Anisotropic chiral Rabi model with a cross-Kerr term: lowest level of a sector

A doublet (σz = ±1, σ₊ = σ₋† = |↑⟩⟨↓|) couples to untruncated oscillators a and b. In units of a's quantum,
H = a†a + b†b + 2.5σz + 0.25a†a b†b + (aσ₊ + a†σ₋) + 0.6(b†σ₊ + bσ₋).
Enclose the lowest energy E among the states that H connects to |0,0,↑⟩ (no quanta in a, none in b).

Bounds are rounded outwards (lower ones down, upper ones up). Gaps, misses and percentage errors come from the printed numbers.

bσ₋ annihilates |0,0,↑⟩, and a†σ₋ and b†σ₊ alternately generate |0,0,↑⟩, |1,0,↓⟩, |1,1,↑⟩, |2,1,↓⟩, |2,2,↑⟩, …. In this chain d(n) = ⟨n|H|n⟩ and β(n) = ⟨n−1|H|n⟩², counting sites from 0.
|j,j,↑⟩: d(2j) = j + j + 2.5 + 0.25j² = 0.25j² + 2j + 2.5, β(2j) = 0.36j.
|j+1,j,↓⟩: d(2j+1) = (j+1) + j − 2.5 + 0.25j(j+1) = 0.25j² + 2.25j − 1.5, β(2j+1) = j+1.
Thus d = 2.5, −1.5, 4.75, 1, 7.5, 4, 10.75, 7.5, … and β = 0, 1, 0.36, 2, 0.72, 3, 1.08, 4, ….

For any weight q > 0, a link can lower the energy by at most qψ(n)² + (β/q)ψ(n−1)², by a completed square. So H ≥ diag R, with R(n) = d(n) − q(n) − β(n+1)/q(n+1) and q(0) = 0. The weights q(2j) = 2.5j and q(2j+1) = 0.25(j+1) give
R(2j) = 0.25j² + 2j + 2.5 − 2.5j − 4 = 0.25j² − 0.5j − 1.5,
R(2j+1) = 0.25j² + 2.25j − 1.5 − 0.25(j+1) − 0.144 = 0.25j² + 2j − 1.894.
So R = −1.5, −1.894, −1.75, 0.356, −1.5, … and E ≥ R(1) = −1.894.

Now keep sites 0 to 3 exact. For the tail, q(2j) = 3.2j and q(2j+1) = 1.25(j+1) give
R(2j) = 0.25j² + 2j + 2.5 − 3.2j − 0.8 = 0.25j² − 1.2j + 1.7,
R(2j+1) = 0.25j² + 2.25j − 1.5 − 1.25(j+1) − 0.1125 = 0.25j² + j − 2.8625.
Beyond site 3, R(n) ≥ R(5) = 0.1375 ≥ x = −1.795, so there the pivots of H − x, eliminated inwards by p(n) = d(n) − x − β(n+1)/p(n+1), are at least q(n). From q(4) = 6.4, rounding down:
p(3): 2.795 − 0.72/6.4 → 2.6825
p(2): 6.545 − 2/2.6825 → 5.7994
p(1): 0.295 − 0.36/5.7994 → 0.2329
p(0): 4.295 − 1/0.2329 → 0.0013
All are positive, so E ≥ −1.795. The state ψ = (23, −100, 10, −5) has Σψ² = 10654 and Σdψ² = 1322.5 − 15000 + 475 + 25 = −13177.5, and the links subtract 2(2300√1 + 1000√0.36 + 50√2) ≥ 5941.4, so ⟨H⟩ ≤ (−13177.5 − 5941.4)/10654 ≤ −1.7945.

The coupling lowers the level by S = d(1) − E ≈ 0.295. Each row is a separate certificate, whose pivots keep more digits than the worked ones.
last site kept | lower (pivots) | upper (chain cut there) | gap/S | time
1 | −1.85 | −1.73 | 0.41 | 4 ms
2 | −1.7955 | −1.7882 | 0.025 | 3 ms
3 | −1.79492 | −1.79461 | 0.0011 | 3 ms
4 | −1.794834 | −1.794813 | 7.1e-5 | 3 ms
5 | −1.79482652 | −1.79482625 | 9.2e-7 | 3 ms
6 | −1.794826465 | −1.794826450 | 5.1e-8 | 3 ms

The bound −1.894 misses by 34% of S, of which 28% is ⟨R⟩ − R(1) and 72% the dropped squares. Uncertified, ⟨a†a⟩ ≈ 0.952, ⟨b†b⟩ ≈ 0.0128 and ⟨σz⟩ ≈ −0.878.

Second-order perturbation theory about site 1 gives −1.5 − 1/4 − 0.36/6.25 ≈ −1.8076, which is too low by 4.3% of S.

With the couplings scaled by λ, new round weights, and the miss and S taken from each row's upper bound:
λ | bound from the least R | E | its miss/S
0.25 | −1.52900 | [−1.51917, −1.51916] | 51%
0.5 | −1.6075 | [−1.5761, −1.5760] | 41%
1.5 | −2.324 | [−2.137, −2.136] | 30%
2 | −2.876 | [−2.584, −2.583] | 27%
3 | −4.180 | [−3.769, −3.768] | 18%